Delsarte–Yudin bounds for 26 axes on ℝP² with the long-range repulsion −r

N = 26 undirected axes in ℝ³ act as classical particles. Two at an angle θ have the distance r = sin θ. The energy E sums −r over all 325 pairs, and E₀ is its minimum.

Bounds are rounded outwards (lower ones down, upper ones up). Gaps come from the printed bounds, and shares of the gap are rounded so that they add up.

With t = cos²θ, a pair has f(t) = −(1 − t)^(1/2). The zonal polynomials of ℝP² are P₁ = (3t − 1)/2, P₂ = (35t² − 30t + 3)/8, P₃ = (231t³ − 315t² + 105t − 5)/16, P₄ = (6435t⁴ − 12012t³ + 6930t² − 1260t + 35)/128, P₅ = (46189t⁵ − 109395t⁴ + 90090t³ − 30030t² + 3465t − 63)/256, … By the addition theorem, each structure factor S_k = 1 + (1/13) Σ_pairs P_k(t) is a sum of squares. For h = Σ c_k P_k,
E = 338 c₀ − 13 h(1) + Σ_pairs (f − h) + 13 Σ_(k≥1) c_k S_k,
so E₀ ≥ 338 c₀ − 13 h(1) if h ≤ f and c₁, c₂, … ≥ 0.

Where should h touch f? The uniform moments are ⟨t^j⟩ = 1/3, 1/5, 1/7, 1/9, 1/11, 1/13, … If S₁ to S_m vanished, a particle's 25 partners would have Σ t^j = 26⟨t^j⟩ − 1 = 23/3, 21/5, 19/7, 17/9, 15/11, 1, … up to j = m. Rule m, the Gauss or Radau quadrature for these sums, puts w partners at each root t of a polynomial. As f's derivatives are nonnegative, its Hermite interpolant there is an h ≤ f. Each has c_k ≥ 0, and proves E₀ ≥ 13 Σ w f. The last column is the rule's own 1 + Σ w P_(m+1)(t), which no real configuration can make negative. All entries are calculated from the unrounded t and w.
m | polynomial | t (w) | f(t) | lower bound | S_(m+1)
1 | 75t − 23 | 0.307 (25) | −0.8327 | −270.62 | −8.1
2 | t(115t − 63) | 0 (11.01), 0.548 (13.99) | −1.000, −0.6724 | −265.41 | −6.0
3 | 175t² − 135t + 12 | 0.103 (15.99), 0.669 (9.01) | −0.9474, −0.5754 | −264.319 | −4.2
4 | t(252t² − 245t + 45) | 0 (6.78), 0.246 (11.59), 0.726 (6.63) | −1.000, −0.8684, −0.5231 | −264.0567 | −2.1
5 | 2541t³ − 2835t² + 735t − 25 | 0.040 (10.3), 0.330 (8.93), 0.745 (5.78) | −0.9798, −0.8183, −0.5047 | −264.0106 | 1.2
At m = 6, the rule has a root outside (0, 1). Rule 5 has S₇ = 6.3, S₈ = −2.6, S₉ = 0.64, S₁₀ = 0.56, S₁₁ = 0.90.

For an explicit h of degree 4, round the nodes to 0, 0.25, 0.25, 0.75, 0.75 (doubled where h is tangent). Calculated unrounded and shown to 6 decimals, f's divided differences are
order 0: −1, −0.866025, −0.866025, −0.5, −0.5
order 1: 0.535898, 0.57735, 0.732051, 1
order 2: 0.165808, 0.309401, 0.535898
order 3: 0.191458, 0.452995
order 4: 0.348715
h = −1 + 0.535898t + 0.165808t(t − 0.25) + 0.191458t(t − 0.25)² + 0.348715t(t − 0.25)²(t − 0.75)
= −1 + 0.490067t + 0.222642t² − 0.244436t³ + 0.348715t⁴
= −0.788289 + 0.478432 P₁ + 0.091753 P₂ + 0.028156 P₃ + 0.006936 P₄.
Here f − h = t(t − 0.25)²(t − 0.75)² f⁽⁵⁾(ξ)/120 ≥ 0, h(1) = −0.18301 and E₀ ≥ −264.063.

Rule 5 violates S₈ ≥ 0. Linear programs go further, with h ≤ f proved in interval arithmetic.
degree | k > 5 held at S_k ≈ 0 | nearest shells t (w) with w ≥ 0.01, uncertified | lower bound | next S_k ≤ −0.002 (k ≤ 20) | seconds
8 | 8 | 0.07 (7.93), 0.345 (8.3), 0.747 (5.69) | −264.0084 | S₉ = −2.2 | 0.05
9 | 8, 9 | 0.172 (4.55), 0.373 (6.69), 0.749 (5.58) | −264.0062 | S₁₀ = −1.5 | 0.05
10 | 8, 9, 10 | 0.254 (5.4), 0.411 (4.35), 0.75 (5.5) | −264.0050 | S₁₃ = −0.29 | 0.05
13 | 8, 9, 10, 13 | 0.256 (5.42), 0.412 (4.29), 0.75 (5.5) | −264.0050 | S₁₆ = −0.24 | 0.06
20 | 8, 9, 10, 17, 20 | 0.318 (1.36), 0.418 (3.84), 0.75 (5.49) | −264.0049 | – | 0.08

The best of 1000 numerical descents has, numerically, the point group D2h and 8 kinds of site, with t from 7×10⁻⁶ to 0.808. Its verified energy gives −264.0049 ≤ E₀ ≤ −263.9890. Random positions average −255.254, so the correlation energy (the amount that the upper bound saves) is 8.735. Relative to the correlation energy, the gap is 76% at degree 1, 16% at 2, 3.8% at 3, 0.78% at 4, 0.25% at 5, 0.22% at 8, 0.20% at 9, 0.18% at 10, 0.18% at 13 and 0.18% at 20.

Of the remaining gap of 0.0159, Σ (f − h) supplies 46.4% (all shares are uncertified, and from unrounded values). Here the trial's pairs are assigned to the relaxed optimum's nearest shell in t:
r | partners, relaxed | partners, trial | share of gap
0.500 | 5.49 | 5.31 | 36.7%
0.763 | 3.84 | 2.15 | 8.2%
0.826 | 1.36 | 4.31 | 0.1%
0.867 | 4.53 | 3.23 | 0.3%
0.970 | 5.05 | 4.54 | 0.8%
0.982 | 2.35 | 2 | under 0.1%
1.000 | 2.38 | 3.46 | 0.3%
The S_k supply 53.6%, with 13.2% from those that the next table leaves out. Forbidding P_k at degree 20 adds the last column to the relative gap. A 0 means zero within the solvers' tolerance.
k | c_k | relaxed S_k | trial S_k | share of gap | loss
1 | 0.480 | 0 | 8.7×10⁻⁶ | 0.3% | 590%
2 | 0.0939 | 0 | 0.00022 | 1.7% | 62%
3 | 0.0306 | 0 | 0.00011 | 0.3% | 13%
4 | 0.00955 | 0 | 0.0090 | 7.0% | 2.9%
5 | 0.00200 | 0 | 0.13 | 21.0% | 0.56%
6 | 0 | 1.9 | 2.3 | 0% | 0
7 | 0 | 4.0 | 2.6 | 0% | 0
8 | 0.000255 | 0 | 0.48 | 10.1% | 0.039%

No slack term can exceed the gap, so a ground state has every r ≥ 0.27 (by interval bounds on the last f − h; the trial's least is 0.439) and S₁ ≤ 0.0159/(13c₁) ≤ 0.0026.